Band minimum with Raman-type spin–orbit coupling, in a rectangular lattice with plane group pg

A spin-½ particle in the infinite plane has H = p² + 1.5 p₁σy + σz + V, where p₁ and p₂ are the components of −i∇ along ∇x and across it (on the side of ∇y), and

V = 0.5 C₁ − C₂ − 0.3 C₃
C₁ = cos x
C₂ = sin x sin y
C₃ = sin 2y

The coordinates are the phases bᵢ·r of the cell's reciprocal basis, so ∇² = ∂x² + 0.75∂y², with energies in units of ħ²b₁²/2m. Reciprocal vectors G = (h, j) have integer entries, and |G|² = h² + 0.75j². Bound its least energy E₁ over all Bloch vectors. Γ is the point k = 0.

Bounds are rounded outwards (lower ones down, upper ones up), and squared distances are rounded up. Percentages come from the printed numbers.

Term by term V ≥ −(0.5×1 + 1×1 + 0.3×1) = −1.8, and subdividing the cell proves V ≥ v = −1.27. First bound E₀, the least energy of p² + V, whose eigenfunction is positive and so fully symmetric.

function | t = p² | mean square
f₁ = 1 | 0 | 1
f₂ = cos x | 1 | 1/2
f₃ = sin x sin y | 1.75 | 1/4
f₄ = sin x cos y | 1.75 | 1/4
f₅ = cos 2y | 3 | 1/2
f₆ = sin 2y | 3 | 1/2
f₇ = cos 2x | 4 | 1/2
f₈ = sin 2x sin y | 4.75 | 1/4
f₉ = cos 2x cos 2y | 7 | 1/4
f₁₀ = sin x cos 3y | 7.75 | 1/4

C₁f₁ = f₂
C₂f₁ = f₃
C₃f₁ = f₆
Vf₁ = 0.5 f₂ − f₃ − 0.3 f₆
C₁f₃ = (1/2) f₈
C₂f₃ = (1/4) f₁ − (1/4) f₅ − (1/4) f₇ + (1/4) f₉
C₃f₃ = (1/2) f₄ − (1/2) f₁₀
Vf₃ = −0.25 f₁ − 0.15 f₄ + 0.25 f₅ + 0.25 f₇ + 0.25 f₈ − 0.25 f₉ + 0.15 f₁₀

Orthogonal to f₁ and f₃, p² + V ≥ t + v ≥ 1 − 1.27 = −0.27. So E = −0.563 is a lower bound if the Schur complement of p² + V − E on f₁ and f₃ is nonnegative. Each other function lowers that by at most the product of its couplings over t + v − E, which leaves [[a, b], [b, c]], with
a = 0.563 − 0.125/0.293 − 0.045/2.293 ≥ 0.1167
c = 0.57825 − 0.005625/1.043 − 0.03125/2.293 − 0.03125/3.293 − 0.015625/4.043 − 0.015625/6.293 − 0.005625/7.043 ≥ 0.5425
b = −0.25
As a > 0 and ac ≥ b², E₀ ≥ −0.563. From above, f₁ + u f₃ has energy (−0.5 u + 0.4375 u²)/(1 + 0.25 u²), and u = 0.53 gives E₀ ≤ −0.132. More functions give −0.252 ≤ E₀ ≤ −0.251.

Without V the least energy is min [p² − √(2.25 p² + 1)] = −145/144, so E₁ ≥ −2.28. Multiplying the minimizing spinor plane wave by that eigenfunction gives E₁ ≤ E₀ − 145/144 ≤ −1.25. Completing squares, H = (p₁ + 0.75σy)² + p₂² − 0.5625 + 1σz + V. A gauge field, even a matrix one, can't bring the kinetic energy below that of the spinor's modulus, so this diamagnetic inequality gives E₁ ≥ E₀ − 0.5625 − 1 ≥ −1.82. Or give a share s of p² to the spin terms and the rest to V, and add the two parts' least energies. These rows include the best of s = 0.1, 0.2, …, 0.9:

s | spin part ≥ | lattice part ≥ | E₁ ≥
0.5 | −1.35 | −0.42 | −1.77
0.7 | −1.12 | −0.55 | −1.67
0.9 | −1.03 | −0.82 | −1.85

V's symmetries, with the spin turned to match and time reversed for each reflection, leave 1/2 of the zone, a quadrilateral with corners X = (1/2, 0), X′ = (−1/2, 0), S = (1/2, 1/2) and S′ = (−1/2, 1/2). Keep 142 spinor waves, and use H ≥ p² − 1.5 |p| − 2.27 on the rest, with |p| ≥ |G| − max |k|, in a Schur complement at energy 0.5, to get a lower matrix. Cut the domain into cells, and let μ be the lower matrix's least eigenvalue at k, which is at most the lowest band there. For any point c, μ − |k − c|² is concave in k, so its least value at the corners bounds the whole cell. With rounded entries, eight triangles give E₁ ≥ −1.47:

corners | μ there | c | squared distance to c | least difference
(0, 0), X′, (−1/4, 1/8) | −1.39, −1.41, −1.39 | (−0.27, 0) | 0.08, 0.06, 0.02 | −1.47
(0, 0), (−1/4, 1/8), (0, 1/4) | −1.39, −1.39, −1.36 | (−0.12, 0.06) | 0.02, 0.03, 0.05 | −1.42
(0, 1/4), X′, S′ | −1.36, −1.41, −1.29 | (−0.29, 0.1) | 0.11, 0.06, 0.17 | −1.47
(0, 1/4), (0, 1/2), S′ | −1.36, −1.27, −1.29 | (−0.19, 0.35) | 0.05, 0.06, 0.12 | −1.41
(0, 1/4), S, (0, 1/2) | −1.36, −1.29, −1.27 | (0.19, 0.35) | 0.05, 0.12, 0.06 | −1.41
(1/4, 1/8), (0, 0), (0, 1/4) | −1.39, −1.39, −1.36 | (0.12, 0.06) | 0.03, 0.02, 0.05 | −1.42
X, (0, 0), (1/4, 1/8) | −1.41, −1.39, −1.39 | (0.27, 0) | 0.06, 0.08, 0.02 | −1.47
X, S, (0, 1/4) | −1.41, −1.29, −1.36 | (0.29, 0.1) | 0.06, 0.17, 0.11 | −1.47

Ritz's value at X gives E₁ ≤ −1.407517. The slack is the distance to the best upper bound, as a share of E₀ − E₁ ≈ 1.16. Now bisect the worst cell repeatedly, each half keeping its parent's bound if that is better. Here the corner values and distances aren't rounded.

method | E₁ ≥ | slack | time
diamagnetic | −1.82 | 36% | –
sharing, s = 0.7 | −1.67 | 23% | –
two triangles | −1.67 | 23% | 23 ms
eight triangles | −1.462 | 4.7% | 0.2 s
30 triangles | −1.4101 | 0.22% | 0.8 s
120 triangles | −1.407519 | 0.00017% | 3.2 s

So −1.407519 ≤ E₁ ≤ −1.407517. At Γ the band is at least −1.390, so the minimum isn't there. The spin terms gain between 1.14 and 1.15 times what they do without V. At other couplings:

spin–orbit terms times | E₀ − E₁ | without V | a near-best k
0.5 | [1.02, 1.03] | 1.00 | (0, 0)
1 | [1.15, 1.16] | 1.01 | (0.50, 0)
1.5 | [1.51, 1.52] | 1.46 | (0, 0)